Two coupled potential curves

(a) A particle on the line with two internal states has H = −d²/dx² + [[V₁, C], [C, V₂]] (ħ²/2m = 1), with V₁ = 4x² + 4x, V₂ = x² − 4x and C = 3x. Enclose its lowest energy E₀.
(b) As in (a), with C = 5x.

Bounds are rounded outwards (lower ones down, upper ones up). Gaps and percentages come from the rounded numbers as printed.

(a) Each channel obeys −d²/dx² ≥ W′ − W² with a W of its own. So with Uᵢ = Vᵢ + Wᵢ′ − Wᵢ², H ≥ E if U₁ > E and (U₁ − E)(U₂ − E) ≥ C² everywhere.

Take W₁ = W₂ = x/2 − 1, and E = −29/6. Then
  U₁ − E = 15x²/4 + 5x + 13/3 = (15/4)(x + 2/3)² + 8/3
  U₂ − E = 3x²/4 − 3x + 13/3
  (U₁ − E)(U₂ − E) − C² = 45x⁴/16 − 15x³/2 − 9x²/2 + 26x/3 + 169/9 = (45/16)(x² − 4x/3 − 9/5)² + (5/8)(x − 58/15)² + 77/240
so E₀ ≥ −29/6 > −4.834.

Take W₁ = x/4 − 1/4 and W₂ = 5x/6 − 11/6, and E = −9/2. Then
  U₁ − E = 63x²/16 + 33x/8 + 75/16 = (63/16)(x + 11/21)² + 101/28
  U₂ − E = 11x²/36 − 17x/18 + 71/36
  (U₁ − E)(U₂ − E) − C² = 77x⁴/64 − 59x³/24 − 355x²/96 + 89x/24 + 1775/192 = (77/64)(x² − 236x/231 − 7/3)² + (458/693)(x − 5621/3664)² + 33387/29312
so E₀ ≥ −9/2 = −4.5.

Upper bound. Put exp(−a(x − bᵢ)²/2) in channel i, with overlap exp(−a(b₁ − b₂)²/4). For a = 1, b₁ = 2 and b₂ = 9/4, the channels' energies are 1/2 + 2 + 24 = 53/2 and 1/2 + 1/2 − 63/16 = −47/16, and their coupling is 51e^(−1/64)/8. So E₀ ≤ 377/32 − √((471/32)² + 2601e^(−1/32)/64) < −4.219.

So −4.500 ≤ E₀ ≤ −4.219, a gap of 27% of the height above the lower adiabatic curve's minimum (1.04). Numerically (uncertified) E₀ ≈ −4.2275. On the same scale the lower bounds −4.834 and −4.500 miss it by 58% and 26%, and the upper by 0.82%.

(b) Take W₁ = W₂ = x/2 − 1, and E = −43/6. Then
  U₁ − E = 15x²/4 + 5x + 20/3 = (15/4)(x + 2/3)² + 5
  U₂ − E = 3x²/4 − 3x + 20/3
  (U₁ − E)(U₂ − E) − C² = 45x⁴/16 − 15x³/2 − 10x² + 40x/3 + 400/9 = (45/16)(x² − 4x/3 − 14/5)² + (3/4)(x − 46/9)² + 1513/540
so E₀ ≥ −43/6 > −7.167.

Take W₁ = x/4 − 1/4 and W₂ = 3x/4 − 7/4, and E = −34/5. Then
  U₁ − E = 63x²/16 + 33x/8 + 559/80 = (63/16)(x + 11/21)² + 827/140
  U₂ − E = 7x²/16 − 11x/8 + 359/80
  (U₁ − E)(U₂ − E) − C² = 441x⁴/256 − 231x³/64 − 1273x²/128 + 2849x/320 + 200681/6400 = (441/256)(x² − 22x/21 − 11/3)² + (51/64)(x − 231/85)² + 12571/5440
so E₀ ≥ −34/5 = −6.8.

For a = 1, b₁ = 11/5 and b₂ = 12/5, the channels' energies are 1/2 + 2 + 704/25 = 1533/50 and 1/2 + 1/2 − 96/25 = −71/25, and their coupling is 23e^(−1/100)/2. So E₀ ≤ 1391/100 − √((67/4)² + 529e^(−1/50)/4) < −6.343.

So −6.800 ≤ E₀ ≤ −6.343, a gap of 42% of the height above the lower adiabatic curve's minimum (1.08). Numerically (uncertified) E₀ ≈ −6.3576. On the same scale the lower bounds −7.167 and −6.800 miss it by 75% and 41%, and the upper by 1.4%.